The first gap of a non-separable three-dimensional optical lattice, without searching the zone

An atom in the infinite continuum has H = −(∂x² + 2∂y² + ∂z²) + V, of period 2π in each coordinate, with

V = −C₁ − C₂ − C₃ − 0.4 C₄ + 0.5 C₅
C₁ = cos x
C₂ = cos y
C₃ = cos z
C₄ = cos 2x cos z
C₅ = cos y cos 2z

All quantities are dimensionless, and Eₙ(k) is the nth Bloch level. Bound Δ = min E₂(k) − max E₁(k).

Bounds are rounded outwards (lower ones down, upper ones up). Percentages and bounds on Δ come from the printed numbers.

First compare with separable potentials. For factors in [−1, 1], a product falls short of 1 by at most the sum of their shortfalls, and is at most the mean of their squares. Both bounds are exact at the origin:

−1 + cos 2x + cos z ≤ C₄ ≤ 1/2 + (1/4) cos 4x + (1/4) cos 2z
−1 + cos y + cos 2z ≤ C₅ ≤ 1/2 + (1/4) cos 2y + (1/4) cos 4z
V ≥ V₋ = −0.7 − cos x − 0.1 cos 4x − 0.5 cos y − cos z + 0.4 cos 2z
V ≤ V₊ = 0.65 − cos x − 0.4 cos 2x − cos y + 0.125 cos 2y − 1.4 cos z + 0.125 cos 4z

Their bands are sums of one-dimensional bands, whose edges are periodic or antiperiodic levels. Leaving out the constants:

axis | V₋: band 1 starts above | V₋: band 2 starts above | V₊: band 1 ends below
x | −0.380 | 0.595 | −0.448
y | −0.061 | 0.733 | −0.042
z | −0.329 | 0.473 | −0.624

So E₁ ≤ 0.65 − 0.448 − 0.042 − 0.624 = −0.464 and, exciting along y, E₂ ≥ −0.7 − 0.38 + 0.733 − 0.329 = −0.676. These bounds overlap, so they don't decide whether there is a gap.

Next put walls at x, y, z = ±π. Every Bloch state is allowed by free (Neumann) walls, and every state within hard (Dirichlet) walls obeys any Bloch condition. So at all k, E₂ is at least the second free level N₂, and E₁ at most the first hard level D₁. The box's states separate by parity. Term by term V ≥ −(1×1 + 1×1 + 1×1 + 0.4×1 + 0.5×1) = −3.9, and subdividing the cell proves V ≥ v = −3.

The factor cosⁿ(x/2) vanishes on the walls, and has ⟨−∂x²⟩ = n²/(8n − 4) and ⟨cos hx⟩ = n!²/[(n − h)!(n + h)!]. The product with n = 3, 1 and 2 has kinetic energy 9/20 + 1/2 + 1/3, and ⟨C₁⟩ = 3/4, ⟨C₂⟩ = 1/2, ⟨C₃⟩ = 2/3, ⟨C₄⟩ = 1/5 and ⟨C₅⟩ = 1/12. So D₁ ≤ −0.671.

N₂ is the least of the second all-even free level and the other parities' lowest ones.

In large bases of sines and cosines, Ritz's method and a Schur complement, with V ≥ −3 on the omitted functions, give:

walls | first function | its energy | lowest level | second level
free | 1 | 0 | [−1.013, −1.012] | [0.621, 0.622]
free | sin(z/2) | 0.75 | [−0.07528, −0.07527] | –
free | sin(y/2) | 1 | [0.072, 0.073] | –
free | sin(x/2) | 0.75 | [0.060, 0.061] | –
free | sin(y/2) sin(z/2) | 1.75 | [1.189, 1.190] | –
free | sin(x/2) sin(z/2) | 1.5 | [0.875, 0.876] | –
free | sin(x/2) sin(y/2) | 1.75 | [1.158, 1.159] | –
free | sin(x/2) sin(y/2) sin(z/2) | 2.5 | [2.126, 2.127] | –
hard | cos(x/2) cos(y/2) cos(z/2) | −0.5 | [−0.76546, −0.76545] | –

So N₂ ≥ −0.07528, from the sin(z/2) level, D₁ ≤ −0.76545, and Δ ≥ 0.69017. Conversely, E₂ ≤ −0.07527 at k = (0, 0, 1/2) and E₁ ≥ −0.76546 at (1/2, 1/2, 1/2), so Δ ≤ 0.69019. Reflected in the walls, a box's states are Bloch states, and here the walls lose nothing within the precision. Smaller bases, with at least one function for each level, fall short of that upper bound on Δ as follows.

kinetic energy up to | free functions | N₂ ≥ | D₁ ≤ | Δ ≥ | relative shortfall | time
1 | 10 | −1.99 | −0.49 | −1.50 | 317% | 0.1 s
2.5 | 26 | −0.66 | −0.49 | −0.17 | 125% | 0.3 s
5 | 59 | −0.120 | −0.749 | 0.629 | 8.9% | 0.1 s
10 | 138 | −0.0761 | −0.7633 | 0.6872 | 0.43% | 0.1 s
20 | 343 | −0.07528 | −0.76544 | 0.69016 | 0.0043% | 0.2 s

Moving one pair of walls to 0 and 2π gives N₂ ≥ −0.987 and D₁ ≤ 0.292 for x; N₂ ≥ −0.824 and D₁ ≤ 0.121 for y; N₂ ≥ −0.983 and D₁ ≤ 0.104 for z. Each of these fails to separate the bands.